Bottom of the lowest band, from local energies, in a square lattice with plane group p4gm

A particle in the infinite continuum has H = −∇² + V, where

V = 0.6 C₁ − 0.3 C₂ + 0.3 C₃
C₁ = cos x cos y
C₂ = sin 2x sin y − sin x sin 2y
C₃ = cos 2x cos 2y

Lengths are in units of a/2π and energies of (2πħ/a)²/2m, for a square of side a. Reciprocal vectors G = (h, j) have integer entries, and |G|² = h² + j². Bound the least energy E₀, which is measured from V's mean.

Bounds are rounded outwards (lower ones down, upper ones up). Percentages come from the printed numbers.

Term by term V ≥ −(0.6×1 + 0.3×2 + 0.3×1) = −1.5, and subdividing the cell proves V ≥ v = −0.728. To improve on E₀ ≥ −0.728, write H = (∇ + ∇S)†·(∇ + ∇S) + ε, with S real and periodic. Here ε = V + ∇²S − |∇S|² is the local energy of exp(−S). The first term is nonnegative and annihilates exp(−S), so min ε ≤ E₀ ≤ max ε (Barta).

Build S from C₁, C₂ and C₃. Each symmetrized wave C below has −∇²C = tC, so its coefficient in ∇Cᵢ·∇Cⱼ is that in CᵢCⱼ times (tᵢ + tⱼ − t)/2.

wave | t | size at most
C₁ | 2 | 1
C₂ | 5 | 2
C₃ | 8 | 1
C₄ = cos 2x + cos 2y | 4 | 2
C₅ = cos 3x cos y + cos x cos 3y | 10 | 2
C₆ = sin 3x sin 2y − sin 2x sin 3y | 13 | 2
C₇ = cos 4x + cos 4y | 16 | 2
C₈ = sin 4x sin y − sin x sin 4y | 17 | 2
C₉ = cos 3x cos 3y | 18 | 1
C₁₀ = cos 4x cos 2y + cos 2x cos 4y | 20 | 2
C₁₁ = sin 4x sin 3y − sin 3x sin 4y | 25 | 2
C₁₂ = cos 4x cos 4y | 32 | 1

C₁² = 1/4 + (1/4) C₄ + (1/4) C₃, so |∇C₁|² = 1/2 − (1/2) C₃
C₁C₂ = −(1/4) C₂ + (1/4) C₆, so ∇C₁·∇C₂ = −(1/4) C₂ − (3/4) C₆
C₁C₃ = (1/4) C₁ + (1/4) C₅ + (1/4) C₉, so ∇C₁·∇C₃ = C₁ − C₉
C₂² = 1/2 − (1/2) C₁ − (1/4) C₄ + (1/2) C₅ − (1/4) C₇ − (1/2) C₉ + (1/4) C₁₀, so |∇C₂|² = 5/2 − 2 C₁ − (3/4) C₄ + (3/4) C₇ + 2 C₉ − (5/4) C₁₀
C₂C₃ = −(1/4) C₈ + (1/4) C₁₁, so ∇C₂·∇C₃ = (1/2) C₈ − (3/2) C₁₁
C₃² = 1/4 + (1/4) C₇ + (1/4) C₁₂, so |∇C₃|² = 2 − 2 C₁₂

For S = s₁C₁ + s₂C₂ + s₃C₃, ε has mean −0.5 s₁² − 2.5 s₂² − 2 s₃², and its terms include C₁ times 0.6 − 2 s₁ − 2 s₁s₃ + 2 s₂², C₂ times −0.3 − 5 s₂ + 0.5 s₁s₂ and C₃ times 0.3 − 8 s₃ + 0.5 s₁².

The coefficients 0.3, −0.06 and 0.0375 would make ∇²S cancel V. Tuned for a term-by-term estimate, S = 0.29 C₁ − 0.062 C₂ + 0.043 C₃ gives
ε = −0.055358 + 0.002748 C₁ + 0.00101 C₂ − 0.00195 C₃ + 0.002883 C₄ − 0.02697 C₆ − 0.002883 C₇ + 0.002666 C₈ + 0.017252 C₉ + 0.004805 C₁₀ − 0.007998 C₁₁ + 0.003698 C₁₂.
The waves add up to at most 0.12408 in size, so E₀ ≥ −0.1795.

Tuned for the true minimum, S = 0.28 C₁ − 0.06 C₂ + 0.039 C₃ gives
ε = −0.051242 + 0.02536 C₁ − 0.0084 C₂ + 0.0272 C₃ + 0.0027 C₄ − 0.0252 C₆ − 0.0027 C₇ + 0.00234 C₈ + 0.01464 C₉ + 0.0045 C₁₀ − 0.00702 C₁₁ + 0.003042 C₁₂.
Subdivision proves −0.0930 ≤ ε ≤ 0.029 everywhere.

Since min ε is concave in S, it can be maximized numerically, and then proved by subdivision. The listed waves join S in order of their terms' sizes in the last ε above. The shortfall is measured from the upper end of −0.05527050 ≤ E₀ ≤ −0.05527049, which Ritz's method and a Schur complement give in 476 fully symmetric functions (the ground state is positive, so it has that symmetry).

waves in S | rounded coefficients of C₁, C₂, C₃ | E₀ ≥ | relative shortfall | time
C₁, C₂ and C₃ | 0.27, −0.059, 0.038 | −0.0924 | 67% | 42 ms
+ C₆, C₉ | 0.29, −0.060, 0.041 | −0.0755 | 37% | 61 ms
+ C₄, C₁₀, C₁₁ | 0.29, −0.061, 0.043 | −0.0604 | 9.3% | 91 ms
+ C₅, C₇, C₈, C₁₂ | 0.29, −0.062, 0.043 | −0.0570 | 3.1% | 0.1 s
+ 12 more from the previous row's ε | 0.29, −0.061, 0.043 | −0.055326 | 0.10% | 0.3 s
+ 24 more from the previous row's ε | 0.29, −0.061, 0.043 | −0.05527080 | 0.00056% | 1.1 s

Add one wave to C₁, C₂ and C₃ and optimize again, for six of the nine others. C₄ with a rounded coefficient of 0.0023 gives E₀ ≥ −0.0895 (removing 7.8% of the shortfall), C₆ with −0.0021 gives −0.0772 (41%) and C₉ with 0.00068 gives −0.0891 (8.9%). C₇, C₁₀ and C₁₁ each remove little or nothing.

Second-order perturbation theory gives −0.6²×(1/4)/2 − 0.3²×(1/2)/5 − 0.3²×(1/4)/8 ≈ −0.05681, which is provably too low, by about 2.8% of |E₀|.